Which solvable potential comes closest to the attractive Hellmann potential?

In the continuum in three dimensions, H = −½∇² + V(r) in atomic units, with V(r) = −(1 + 0.5e^(−0.2r))/r. With n radial nodes, bound the levels (n = 0, ℓ = 3), (n = 1, ℓ = 2), (n = 3, ℓ = 0) and (n = 0, ℓ = 6) by pointwise comparison with solvable potentials. Errors, in brackets, are relative to the binding energy.

Bounds are rounded outwards (lower ones down, upper ones up). Errors and the gap come from the printed numbers.

Let U be V plus the centrifugal term. If U − W ≥ c everywhere, min–max puts each level above c plus W's level, and U − W ≤ c puts it below. Each c is proved in interval arithmetic, for rounded parameters. Only some of the forms tried are listed. On each side the last is the best, leaving aside any that barely improves on a simpler one. Errors are measured from the middle of the node count's interval.

For n = 0, ℓ = 3, U = −(1 + 0.5e^(−0.2r))/r + 6/r², and a validated node count gives −0.033904 < E < −0.033903.
- The Kratzer form, W = ½[s(s − 1)/r² − b/r], has the level ½[−b²/(2n + 2s)²]. With s = 3.53 and b = 1.79: W = 4.46545/r² − 0.895/r and U − W ≥ −0.001923, tightest at r ≈ 9.7. Adding ½[−(1.79/7.06)²] ≈ −0.032142 gives E ≥ −0.03407 (0.49%).
- The Eckart form, W = ½[s(s − 1)α²/sinh²(αr) − bα coth(αr)], has the level ½[−b²/(2n + 2s)² − α²(n + s)²] if b > 2α(n + s)². With α = 0.019, s = 3.62 and b = 1.92: W = 0.0017119342/sinh²(0.019r) − 0.01824 coth(0.019r) and U − W ≥ 0.003503, tightest at r ≈ 8.7. Adding ½[−(1.92/7.24)² − 0.06878²] ≈ −0.037529 gives E ≥ −0.03403 (0.37%).
- The oscillator form, W = ½[s(s − 1)/r² + b²r²], has the level ½[b(4n + 2s + 1)]. With s = 4 and b = 0.0119: W = 6/r² + 0.000070805r² and U − W ≤ −0.07872, tightest at r ≈ 19. Adding ½[0.0119·9] ≈ 0.05355 gives E ≤ −0.0251 (26%).
- Coulomb, with s = 4 and b = 2.22: W = 6/r² − 1.11/r and U − W ≤ 0.00569, tightest at r ≈ 14. Adding ½[−(2.22/8)²] ≈ −0.03850 gives E ≤ −0.0328 (3.3%).
- From above, the search found no gain from moving s away from 4 in the Coulomb and oscillator forms.
The gap is 3.6%. This is how far the two best curves lie from U:
r | 6.7 | 10 | 15 | 22 | 29
probability inside r | 2% | 13% | 48% | 86% | 98%
Eckart, below | 0.00035 | 0.00003 | 0.00005 | 0.00006 | 0.00038
Coulomb, above | 0.00881 | 0.00146 | 0.00002 | 0.00097 | 0.00195

For n = 1, ℓ = 2, U = −(1 + 0.5e^(−0.2r))/r + 3/r², and a validated node count gives −0.036359 < E < −0.036358.
- Kratzer, with s = 2.48 and b = 1.91: W = 1.8352/r² − 0.955/r and U − W ≥ −0.00044, tightest at r ≈ 6.5 and 52. Adding ½[−(1.91/6.96)²] ≈ −0.03765 gives E ≥ −0.0381 (4.8%).
- Eckart, with α = 0.035, s = 2.79 and b = 2.33: W = 0.00305888625/sinh²(0.035r) − 0.040775 coth(0.035r) and U − W ≥ 0.019193, tightest at r ≈ 20. Adding ½[−(2.33/7.58)² − 0.13265²] ≈ −0.056042 gives E ≥ −0.03685 (1.4%).
- Oscillator, with s = 3 and b = 0.00594: W = 3/r² + 0.0000176418r² and U − W ≤ −0.04923, tightest at r ≈ 31. Adding ½[0.00594·11] ≈ 0.03267 gives E ≤ −0.0165 (55%).
- Coulomb, with s = 3 and b = 2.22: W = 3/r² − 1.11/r and U − W ≤ 0.00569, tightest at r ≈ 14. Adding ½[−(2.22/8)²] ≈ −0.03850 gives E ≤ −0.0328 (9.8%).

For n = 3, ℓ = 0, U = −(1 + 0.5e^(−0.2r))/r, and a validated node count gives −0.03935 < E < −0.03934.
- Kratzer, with s = 0.83 and b = 2.68: W = −0.07055/r² − 1.34/r and U − W ≥ 0, tightest at r ≈ 0.92 and ∞. Adding ½[−(2.68/7.66)²] ≈ −0.061204 gives E ≥ −0.0613 (56%).
- Eckart, with α = 0.054, s = 0.98 and b = 2.92: W = −0.0000285768/sinh²(0.054r) − 0.07884 coth(0.054r) and U − W ≥ 0.04887, tightest at r ≈ 19. Adding ½[−(2.92/7.96)² − 0.21492²] ≈ −0.09038 gives E ≥ −0.0416 (5.7%).
- Coulomb, with s = 1 and b = 2.22: W = −1.11/r and U − W ≤ 0.00569, tightest at r ≈ 14. Adding ½[−(2.22/8)²] ≈ −0.03850 gives E ≤ −0.0328 (17%).

For n = 0, ℓ = 6, U = −(1 + 0.5e^(−0.2r))/r + 21/r², and a validated node count gives −0.01021023 < E < −0.01021022.
- Kratzer, with s = 6.81 and b = 1.9: W = 19.78305/r² − 0.95/r and U − W ≥ −0.0005143, tightest at r ≈ 48. Adding ½[−(1.9/13.62)²] ≈ −0.0097302 gives E ≥ −0.010245 (0.34%).
- Oscillator, with s = 7 and b = 0.00232: W = 21/r² + 0.0000026912r² and U − W ≤ −0.02628, tightest at r ≈ 57. Adding ½[0.00232·15] ≈ 0.01740 gives E ≤ −0.0088 (14%).
- Coulomb, with s = 7 and b = 2: W = 21/r² − 1/r and U − W ≤ 0, tightest at r = ∞. Adding ½[−(2/14)²] ≈ −0.01020408 gives E ≤ −0.0102040 (0.061%).

By these comparisons, the step from (n = 3, ℓ = 0) up to (n = 1, ℓ = 2) is between −0.005 and 0.009, which leaves their order open.